Exactly solvable pieces for the mixed-spin (1/2, 3/2) Heisenberg model on the pendant-spin octahedral lattice, J = (1, −1/2)

Spins 1/2 (A sites) and 3/2 (B sites) sit on the infinite octahedral lattice with one extra site hanging from every site. Its 3D cell has six sites (A1 to A3, B1 to B3), and A2(−1,0,0) is A2 shifted by (−1,0,0) cells. Each cell's 15 bonds form two symmetry classes:
class 1, J₁ = 1: A1–A2, A1–A2(−1,0,0), A1–A2(0,0,1), A1–A2(−1,0,1), A1–A3, A1–A3(−1,0,0), A1–A3(0,1,0), A1–A3(−1,1,0), A2–A3, A2–A3(0,1,0), A2–A3(0,0,−1), A2–A3(0,1,−1) (making a connected net)
class 2, J₂ = −1/2: A1–B1, A2–B2, A3–B3 (to the pendant sites, making dimers)
H = Σ J Sᵢ·Sⱼ counts each bond once, with ħ = 1. Bound the ground-state energy per site, e.

Decimal bounds are rounded outwards (lower ones down, upper ones up). Gaps and percentages come from the printed numbers.

Let cₖ be the mean of ⟨S·S⟩ over class k. The classes have 2 and 1/2 bonds per site, so e = 2c₁ − (1/4)c₂. An operator inequality on a small piece, averaged over its symmetry copies, constrains c₁ and c₂ in any state. Minimizing e under such constraints gives a lower bound. A piece's sites are numbered as listed, and a sum of spins shares its letter with its quantum number.

Single bonds allow −3/4 ≤ c₁ ≤ 1/4 for spins 1/2 and 1/2 and −5/4 ≤ c₂ ≤ 3/4 for spins 1/2 and 3/2, so e ≥ −27/16, with the optimum c = (−3/4, 3/4).

Stars.
(a) On the eight-arm star {A1, A2, A3, A2(−1,0,0), A2(0,0,1), A3(−1,0,0), A3(0,1,0), A2(−1,0,1), A3(−1,1,0)}, K = S₂+…+S₉ and T = S₁+K give S₁·K = (1/2)T(T+1) − (1/2)K(K+1) − 3/8, with minimum −5/2 at (K, T) = (4, 7/2) (next −2 at (3, 5/2), then −3/2 at (2, 3/2)). Its eight bonds of class 1 give 8c₁ ≥ −5/2, which the last optimum's −6 violates.
By c₂ ≤ 3/4 and (a), e = (1/4)(−c₂) + (1/4)(8c₁) ≥ −3/16 − 5/8 = −13/16, now at c = (−5/16, 3/4).

Simplices.
(b) On the triangle {A1, A2, A3}, T = S₁+S₂+S₃ gives S₁·S₂ + S₁·S₃ + S₂·S₃ = (1/2)T(T+1) − 9/8, with minimum −3/4 at T = 1/2 (next 3/4 at 3/2). Its three bonds of class 1 give 3c₁ ≥ −3/4, which the last optimum's −15/16 violates.
By c₂ ≤ 3/4 and (b), e = (1/4)(−c₂) + (2/3)(3c₁) ≥ −3/16 − 1/2 = −11/16, now at c = (−1/4, 3/4).

Complete multipartite pieces.
(c) On the square pyramid {A1, A2, A2(0,0,1), A3, A3(0,1,0)}, K = S₂+S₃, L = S₄+S₅ and T = S₁+K+L give S₁·K + S₁·L + K·L = (1/2)T(T+1) − (1/2)L(L+1) − (1/2)K(K+1) − 3/8, with minimum −2 at (K, L, T) = (1, 1, 1/2) (next −1 at (0, 1, 1/2)), up to swapping like groups of sites. Its eight bonds of class 1 give 8c₁ ≥ −2, which the last optimum's −2 just meets.
They gain nothing, as c = (−1/4, 3/4) still satisfies the one inequality kept for these pieces.

Pieces with weighted inner bonds.
(d) On the four-triangle windmill {A1, A2, A3(0,1,0), A3, A2(0,0,1), A2(−1,0,0), A3(−1,1,0), A3(−1,0,0), A2(−1,0,1)}, K = S₂+S₃, L = S₄+S₅, M = S₆+S₇, N = S₈+S₉, P = K+L+M+N and T = S₁+P give 2S₁·P + S₈·S₉ + S₆·S₇ + S₄·S₅ + S₂·S₃ = T(T+1) − P(P+1) + (1/2)N(N+1) + (1/2)M(M+1) + (1/2)L(L+1) + (1/2)K(K+1) − 15/4, with minimum −4 at (K, L, M, N, P, T) = (0, 0, 0, 1, 1, 1/2), (0, 0, 1, 1, 2, 3/2), (0, 1, 1, 1, 3, 5/2) and (1, 1, 1, 1, 4, 7/2) (next −3), up to swapping like groups of sites. Its twelve bonds of class 1, counted with their weights, give 20c₁ ≥ −4, which the last optimum's −5 violates.
By c₂ ≤ 3/4 and (d), e = (1/4)(−c₂) + (1/10)(20c₁) ≥ −3/16 − 2/5 = −47/80, now at c = (−1/5, 3/4).

Trial states give upper bounds.
Point the spins in a plane, with A1 at 0°, A2 at 120°, A3 at 240°, B1 at 0°, B2 at 120°, B3 at 240° in every cell. Then c₁ = (1/4)cos 120° and c₂ = (3/4)cos 0°, so e ≤ −7/16 = −0.4375.
Put A3 and B3 down and A1, A2, B1 and B2 up in every cell. Then 8 of 12 and 0 of 3 bonds are antiparallel, so c = (−1/12, 3/4) and e ≤ −17/48 < −0.3541.
On each antiparallel bond, with i up and j down, now apply exp(−2iθ SˣᵢSʸⱼ), and write s = sin θ, u = cos θ. These gates commute, and a partner of spin S shortens a site's mean spin by u^(2S). Summing 2S over a site's partners gives m = 4 (A1, A2), 8 (A3) and 0 (B1, B2, B3). With g = uᵐ⁻¹, a gated bond's ⟨S·S⟩ is multiplied by gᵢgⱼ + s(gᵢ + gⱼ), and any other's by u^(2S) for each partner that its ends don't share:
  c₁ = (1/12)u⁴ − (1/6)u¹⁰ − (1/6)su³ − (1/6)su⁷
  c₂ = (1/2)u⁴ + (1/4)u⁸
At s = 0.16, c ≈ (−0.11728, 0.70009) and e ≤ −0.4095.

Each row keeps the pieces above it, except in the last column. Gaps run from the exact fractions above to the −7/16 of the coplanar state, relative to its magnitude.
pieces added | inequalities kept for these pieces (the strongest for each left side) | e ≥ | gap | e ≥ from these and single bonds
single bonds | 4 | −1.6875 | 286% | −1.6875
stars | 5 | −0.8125 | 86% | −0.8125
simplices | 1 | −0.6875 | 57% | −0.6875
complete multipartite pieces | 1 | −0.6875 | 57% | −0.6875
pieces with weighted inner bonds | 8 | −0.5875 | 34% | −0.5875
The last column also rests on:
  for complete multipartite pieces, e = (1/4)(−c₂) + (1/4)(8c₁) ≥ −3/16 − 1/2 = −11/16
Of the inequalities kept in all rows together, eleven aren't printed above, as no bound in the table needs them.

So −0.5875 ≤ e ≤ −0.4375. The coplanar state, with c = (−1/8, 3/4), leaves slack 0 in c₂ ≤ 3/4 and 3/2 in (d). Multiplied by 1/4 and 1/10, that is 0% and 100% of the gap of 3/20. With e ≤ −7/16, the inequalities above force −0.200 ≤ c₁ ≤ −0.125; c₂ ≥ 0.150.